Ground-state energy of soft matter in 7 dimensions with the flat-topped repulsion exp(−(r/0.96)⁴)

Identical classical particles lie in 7 dimensions at mean density 1, with the pair energy v(r) = exp(−(r/0.96)⁴). They may coincide. Bound e₀, the infimum of the energy per particle e over all periodic configurations, with any cell and any number of particles in it.

Bounds are rounded outwards (lower ones down, upper ones up). Unless stated otherwise, gaps come from the printed bounds.

Poisson summation gives, for any smooth and rapidly falling radial h,
e = [ĥ(0) − h(0)]/2 + ½ Σ n (v − h)(r) + ½ Σ m ĥ(k),
where n is the mean number of partners at distance r, m ≥ 0 is the Bragg intensity at |k| > 0 (1 for each reciprocal vector of a lattice), and transforms use exp(−2πik·x). The first term is Cohn and Kumar's bound if h ≤ v and ĥ ≥ 0. Numerically v̂(0) = 5.710, and v̂ dips to −0.032 at k = 1.21, so h = v isn't allowed. The E₇* crystal has its first Bragg shell at 1.346, and putting that at the dip would take (1.346/1.21)⁷ = 2.1 particles per site.

The best trial crystal from a wider scan, and four of its rivals, with each pair on a site costing v(0) = 1. Both v and e use the unrounded r, and e covers all shells, with the tail bounded.
crystal | per site | first three r (n) on other sites | v(r) | e, at most
D₇⁺ | 2 | 1.461 (128), 1.561 (168), 2.138 (896) | 0.00471, 0.000913, 2.1×10⁻¹¹ | 0.8782
E₇ | 2 | 1.486 (252), 2.102 (1512), 2.574 (4144) | 0.00321, 1.1×10⁻¹⁰, <10⁻¹² | 0.9047
E₇* | 2 | 1.421 (112), 1.641 (252), 2.17 (1152) | 0.00824, 0.000197, 4.5×10⁻¹² | 0.987
D₇⁺ | 3 | 1.548 (192), 1.655 (252), 2.266 (1344) | 0.00116, 0.000147, <10⁻¹² | 1.131
E₇ | 3 | 1.575 (378), 2.227 (2268), 2.727 (6216) | 0.000719, <10⁻¹², <10⁻¹² | 1.136

A certificate of degree 3. With x = 0.8πr² and y = πk²/0.8, the transform takes x, x², x³ times e⁻ˣ to 3.5 − y, 15.75 − 9y + y², 86.625 − 74.25y + 16.5y² − y³ times 0.8^(−7/2) e⁻ʸ. So
h = (0.995 + 0.151x + 0.0613x² − 0.017x³) e⁻ˣ has
ĥ = 0.8^(−7/2) (1.01635 + 0.55955y − 0.2192y² + 0.017y³) e⁻ʸ.
Interval arithmetic proves h ≤ v and ĥ ≥ 0. It's nearly tight at r = 0 (v = 1.000, h = 0.9950), r = 1.51 (v = 0.002196, h = 0.002188) and k = 1.35 (ĥ = 4.3×10⁻⁵). With ĥ(0) = 2.2194 it gives e₀ ≥ 0.61.

Higher degrees, verified in the same way, with the best of five widths. Gaps are relative to the upper bound. The shells (uncertified) are the first with a weight over 0.001 in the relaxed optimum, the cheapest n, m ≥ 0 that obey Poisson's formula to that degree. No configuration need have them.
degree | x/πr² | r (n) | k (m) | lower bound | gap | seconds (for that width)
3 | 0.8 | 0 (0.48), 1.506 (327) | 1.354 (236) | 0.619 | 30% | 0.03
7 | 0.8 | 0 (0.78), 1.493 (277), 2.219 (2901) | 1.266 (156), 1.885 (1675) | 0.7871 | 10% | 0.05
15 | 0.8 | 0 (0.84), 1.491 (268), 2.156 (1974) | 1.252 (145), 1.811 (1073) | 0.8185 | 6.8% | 0.08
27 | 0.8 | 0 (0.85), 1.491 (268), 2.151 (1907) | 1.251 (145), 1.805 (1032) | 0.8205 | 6.6% | 0.2
41 | 1.2 | 0 (0.85), 1.491 (267), 2.151 (1903) | 1.251 (145), 1.805 (1031) | 0.8205 | 6.6% | 0.3
So 0.8205 ≤ e₀ ≤ 0.8782.

The gap, from unrounded values, shell by shell in the best trial state:
shell | n or m | share of gap
r = 0 | 1 | under 0.1%
r = 1.461 | 128 | 14.0%
r = 1.561 | 168 | 45.5%
k = 1.198 | 64 | 27.6%
k = 1.281 | 84 | 6.1%
k = 1.754 | 448 | 3.4%
Farther shells supply 3.4%.

The last h also proves e₀ ≥ 1.3205ρ − 0.5 at every density ρ. If no two particles are closer than r₀, h ≤ v is only needed beyond it, and degree 41 gives e ≥ 0.8296 for r₀ = 0.1, e ≥ 0.8567 for r₀ = 0.2 and e ≥ 0.9009 for r₀ = 0.3. So no configuration that keeps all particles 0.3 apart can reach e₀.